Testing eleven moments of two boson modes

The a are boson annihilation operators. Does any state have these means?
  (a) ⟨a₂⟩ = 0.4, ⟨a₁²⟩ = 0.2, ⟨a₁a₂²⟩ = 0, ⟨a₁a₂³⟩ = 0, ⟨a₁²a₂⟩ = 0, ⟨a₁†a₁⟩ = 0.45, ⟨a₂†a₂⟩ = 0.9, ⟨a₂†²a₁⟩ = −0.4, ⟨a₁†a₁a₂⟩ = 0.1, ⟨a₂†²a₂²⟩ = 0.8, ⟨a₁†a₂†a₁a₂⟩ = 0.05
  (b) ⟨a₂⟩ = 0.2, ⟨a₁²⟩ = 0, ⟨a₁a₂²⟩ = −0.4, ⟨a₁a₂³⟩ = −0.3, ⟨a₁²a₂⟩ = 0.2, ⟨a₁†a₁⟩ = 1.15, ⟨a₂†a₂⟩ = 0.85, ⟨a₂†²a₁⟩ = −0.1, ⟨a₁†a₁a₂⟩ = −0.4, ⟨a₂†²a₂²⟩ = 0.1, ⟨a₁†a₂†a₁a₂⟩ = 0.15
  (c) ⟨a₂⟩ = 0.08, ⟨a₁²⟩ = 0.06, ⟨a₁a₂²⟩ = 0.1, ⟨a₁a₂³⟩ = −0.1, ⟨a₁²a₂⟩ = 0.6, ⟨a₁†a₁⟩ = 0.26, ⟨a₂†a₂⟩ = 0.32, ⟨a₂†²a₁⟩ = −0.2, ⟨a₁†a₁a₂⟩ = −0.28, ⟨a₂†²a₂²⟩ = 0.4, ⟨a₁†a₂†a₁a₂⟩ = 0.26
  (d) ⟨a₂⟩ = 0.6, ⟨a₁²⟩ = 0.2, ⟨a₁a₂²⟩ = −0.2, ⟨a₁a₂³⟩ = 0, ⟨a₁²a₂⟩ = 0.1, ⟨a₁†a₁⟩ = 0.3, ⟨a₂†a₂⟩ = 0.2, ⟨a₂†²a₁⟩ = 0.1, ⟨a₁†a₁a₂⟩ = 0.3, ⟨a₂†²a₂²⟩ = 0.1, ⟨a₁†a₂†a₁a₂⟩ = 0

(a) For A = x₁·a₁† + x₂·a₁ + x₃·a₁†a₂† + x₄·a₂² with real x, every state has ⟨A†A⟩ = xᵀMx ≥ 0. Here Mᵢⱼ is the real part of ⟨Oᵢ†Oⱼ⟩, for the operators O in A. The given means are real, so the adjoint of each operator has the same mean:
  M₁₁ = 1 + ⟨a₁†a₁⟩; M₁₂ = ⟨a₁²⟩; M₁₃ = ⟨a₂⟩ + ⟨a₁†a₁a₂⟩; M₁₄ = ⟨a₁a₂²⟩
  M₂₂ = ⟨a₁†a₁⟩; M₂₃ = ⟨a₁²a₂⟩; M₂₄ = ⟨a₂†²a₁⟩
  M₃₃ = 1 + ⟨a₁†a₁⟩ + ⟨a₂†a₂⟩ + ⟨a₁†a₂†a₁a₂⟩; M₃₄ = ⟨a₁a₂³⟩
  M₄₄ = ⟨a₂†²a₂²⟩
With the given numbers, M = [[1.45, 0.2, 0.5, 0], [0.2, 0.45, 0, −0.4], [0.5, 0, 2.4, 0], [0, −0.4, 0, 0.8]]. No principal 2 × 2 minor is negative. Completing squares,
  20xᵀMx = 4(−x₂ + 2x₄)² + (1/5)(4x₁ + 5x₂)² + (1/12)(5x₁ + 24x₃)² + (1423/60)x₁².

No square has a negative coefficient, which proves nothing by itself. But the means are those of (2 − 2a₁† + a₂† − a₁†a₂† + a₁†² + 2a₂†²)|0⟩, of squared norm 20.

(b) With the given numbers, M = [[2.15, 0, −0.2, −0.4], [0, 1.15, 0.2, −0.1], [−0.2, 0.2, 3.15, −0.3], [−0.4, −0.1, −0.3, 0.1]]. Completing squares,
  20xᵀMx = (1/23)(23x₂ + 4x₃ − 2x₄)² + (2/483)(−92x₁ − 65x₃ + 21x₄)² + (1/3507)(167x₁ − 604x₃)² − (9889/167)x₃².

The squared forms are independent, so a negative coefficient makes xᵀMx negative for some x, and no state has these means. For example, A = a₁ + 2a₁† + a₁†a₂† + 8a₂² demands 5 + 4⟨a₂⟩ + 4⟨a₁²⟩ + 6⟨a₁†a₁⟩ + ⟨a₂†a₂⟩ + 32⟨a₁a₂²⟩ + 16⟨a₂†²a₁⟩ + 2⟨a₁²a₂⟩ + 4⟨a₁†a₁a₂⟩ + 16⟨a₁a₂³⟩ + ⟨a₁†a₂†a₁a₂⟩ + 64⟨a₂†²a₂²⟩ ≥ 0, but 5 + 4·0.2 + 6·1.15 + 0.85 + 32·(−0.4) + 16·(−0.1) + 2·0.2 + 4·(−0.4) + 16·(−0.3) + 0.15 + 64·0.1 = −0.3.

(c) With the given numbers, M = [[1.26, 0.06, −0.2, 0.1], [0.06, 0.26, 0.6, −0.2], [−0.2, 0.6, 1.84, −0.1], [0.1, −0.2, −0.1, 0.4]]. Completing squares,
  50xᵀMx = (5/4)(x₁ − 2x₂ − x₃ + 4x₄)² + (1/32)(11x₁ + 16x₂ + 55x₃)² + (5/11872)(371x₁ − 177x₃)² − (6298/371)x₃².

No state has these means: A = 3a₁ − a₁†a₂† + a₂² demands 1 + 10⟨a₁†a₁⟩ + ⟨a₂†a₂⟩ + 6⟨a₂†²a₁⟩ − 6⟨a₁²a₂⟩ − 2⟨a₁a₂³⟩ + ⟨a₁†a₂†a₁a₂⟩ + ⟨a₂†²a₂²⟩ ≥ 0, but 1 + 10·0.26 + 0.32 + 6·(−0.2) − 6·0.6 − 2·(−0.1) + 0.26 + 0.4 = −0.02.

(d) With the given numbers, M = [[1.3, 0.2, 0.9, −0.2], [0.2, 0.3, 0.1, 0.1], [0.9, 0.1, 1.5, 0], [−0.2, 0.1, 0, 0.1]]. Completing squares,
  10xᵀMx = (−2x₁ + x₂ + x₄)² + (1/2)(4x₁ + 2x₂ + x₃)² + (x₁ + 7x₃)² − (69/2)x₃².

No state has these means: A = −2a₁ + 2a₁† − a₁†a₂† + 4a₂² demands 5 − 4⟨a₂⟩ − 8⟨a₁²⟩ + 9⟨a₁†a₁⟩ + ⟨a₂†a₂⟩ + 16⟨a₁a₂²⟩ − 16⟨a₂†²a₁⟩ + 4⟨a₁²a₂⟩ − 4⟨a₁†a₁a₂⟩ − 8⟨a₁a₂³⟩ + ⟨a₁†a₂†a₁a₂⟩ + 16⟨a₂†²a₂²⟩ ≥ 0, but 5 − 4·0.6 − 8·0.2 + 9·0.3 + 0.2 + 16·(−0.2) − 16·0.1 + 4·0.1 − 4·0.3 + 16·0.1 = −0.1.